Casimir inequalities for the spin-(½, 1, 2, 1, ½) Heisenberg Lieb ladder

Each cell n ∈ ℤ has spins aₙ, bₙ, cₙ, dₙ and fₙ of lengths ½, 1, 2, 1 and ½ (ħ = 1), and

H = Σₙ [aₙ·dₙ + dₙ·aₙ₊₁ + cₙ·fₙ + fₙ·cₙ₊₁ + aₙ·bₙ + bₙ·cₙ].

Bound the ground-state energy per cell, e, in exact rationals by adding angular momenta.

Bounds and percentage ranges are rounded outwards (lower ends down, upper ends up), but a fraction's decimal after ≈ is rounded to the nearest. The gap and percentages come from the printed bounds.

Averaged over n, let x = ⟨aₙ·dₙ + dₙ·aₙ₊₁⟩/2, y = ⟨cₙ·fₙ + fₙ·cₙ₊₁⟩/2, z = ⟨aₙ·bₙ⟩ and u = ⟨bₙ·cₙ⟩, so that e = 2x + 2y + z + u. A block here is two groups of spins, with one coupling inside each and one between them. The pairs in a group of total length A add up to [A(A + 1) − Σs(s + 1)]/2, and groups of lengths A ≥ B have a scalar product in [−B(A + 1), AB]. A block's lowest level, averaged over its images under the lattice's symmetries, is a linear inequality on the means, and a linear program combines these.

Single bonds give x ≥ −1, y ≥ −3/2, z ≥ −1 and u ≥ −3, so e ≥ −2 − 3 − 1 − 3 = −9.

Blocks of three spins:
- a₂·(d₁ + d₂) ≥ −½×(2 + 1), so x ≥ −3/4 (the last optimum had −1).
- f₁·(c₁ + c₂) ≥ −½×(4 + 1), so y ≥ −5/4 (was −3/2).
- b₁·(a₁ + c₁) ≥ −1×(5/2 + 1), so z + u ≥ −7/2 (was −4).
Then e = 2x + 2y + (z + u) ≥ −3/2 − 5/2 − 7/2 = −15/2 = −7.5. An optimal point is x = −3/4, y = −5/4, z = −3/4, u = −11/4. Such blocks of four, five or six gain nothing in x, y, z and u alone.

All two-group blocks of up to six among seven consecutive spins (ordered a₁, b₁, c₁, d₁, f₁, a₂, …), with 21 unknowns, stay at −15/2.

From above, take products of blocks in which two groups at full length are coupled to their least total spin. The projection theorem gives the moments, and a bond between blocks has their product. Periods of 1 and 2 cells were searched.
- Single spins, repeated every cell: point a₁, c₁ up and b₁, d₁, f₁ down. Then x = −1/2, y = −1, z = −1/2 and u = −2, so e ≤ −11/2 = −5.5.
- Pairs, repeated every cell: couple c₁ with b₁ to total spin 1, pointing up, so that ⟨b₁·c₁⟩ = −3, ⟨cᶻ₁⟩ = 3/2 and ⟨bᶻ₁⟩ = −1/2; point a₁ up and d₁, f₁ down. Then x = −1/2, y = −3/4, z = −1/4 and u = −3, so e ≤ −23/4 = −5.75.
- Up to five spins, repeated every two cells: couple d₁ + d₂ (spin 2) with a₂ to total spin 3/2, pointing down, so that, for example, ⟨d₁·a₂⟩ = −3/4, ⟨dᶻ₁⟩ = −9/10 and ⟨aᶻ₂⟩ = 3/10; couple c₂ with f₁ + b₂ (spin 3/2) to total spin ½, pointing up, so that ⟨f₁·c₂⟩ = −3/2, ⟨b₂·c₂⟩ = −3, ⟨cᶻ₂⟩ = 1, ⟨fᶻ₁⟩ = −1/6 and ⟨bᶻ₂⟩ = −1/3; couple a₃ + c₃ (spin 5/2) with f₂ + b₃ (spin 3/2) to total spin 1, pointing up, so that ⟨f₂·a₃⟩ = −7/20, ⟨a₃·b₃⟩ = −7/10, ⟨f₂·c₃⟩ = −7/5, ⟨b₃·c₃⟩ = −14/5, ⟨aᶻ₃⟩ = 7/20, ⟨cᶻ₃⟩ = 7/5, ⟨fᶻ₂⟩ = −1/4 and ⟨bᶻ₃⟩ = −1/2. Then x = (−2×3/4 − 2×63/200)/4 = −213/400, y = (−7/30 − 1/4 − 3/2 − 7/5)/4 = −203/240, z = (−7/10 − 1/10)/2 = −2/5 and u = (−14/5 − 3)/2 = −29/10, so e ≤ −1817/300 ≈ −6.0567.

Numerically, locally translation-invariant density matrices on 8 spins certify e ≥ −7.220 (3 s for the best cluster tried), and a matrix-product state of bond dimension 32 certifies e ≤ −7.072 (1 s). The gap between the rational bounds −15/2 and −1817/300 is 1.44, about 20% of |e| ≈ 7.072. By the numerical bounds, the rational lower bound's own error is 19 to 30% of that gap.

The matrix-product state has x = −0.6857, y = −1.1746, z = −0.5026 and u = −2.8495 (uncertified). Its excess over −15/2, which includes its own error, is the sum of each inequality's slack times its multiplier:

inequality | slack | multiplier | product
x ≥ −3/4 | 0.0643 | 2 | 0.1286
y ≥ −5/4 | 0.0754 | 2 | 0.1508
z + u ≥ −7/2 | 0.1479 | 1 | 0.1479

These products, from the rounded means, add up to 0.4273.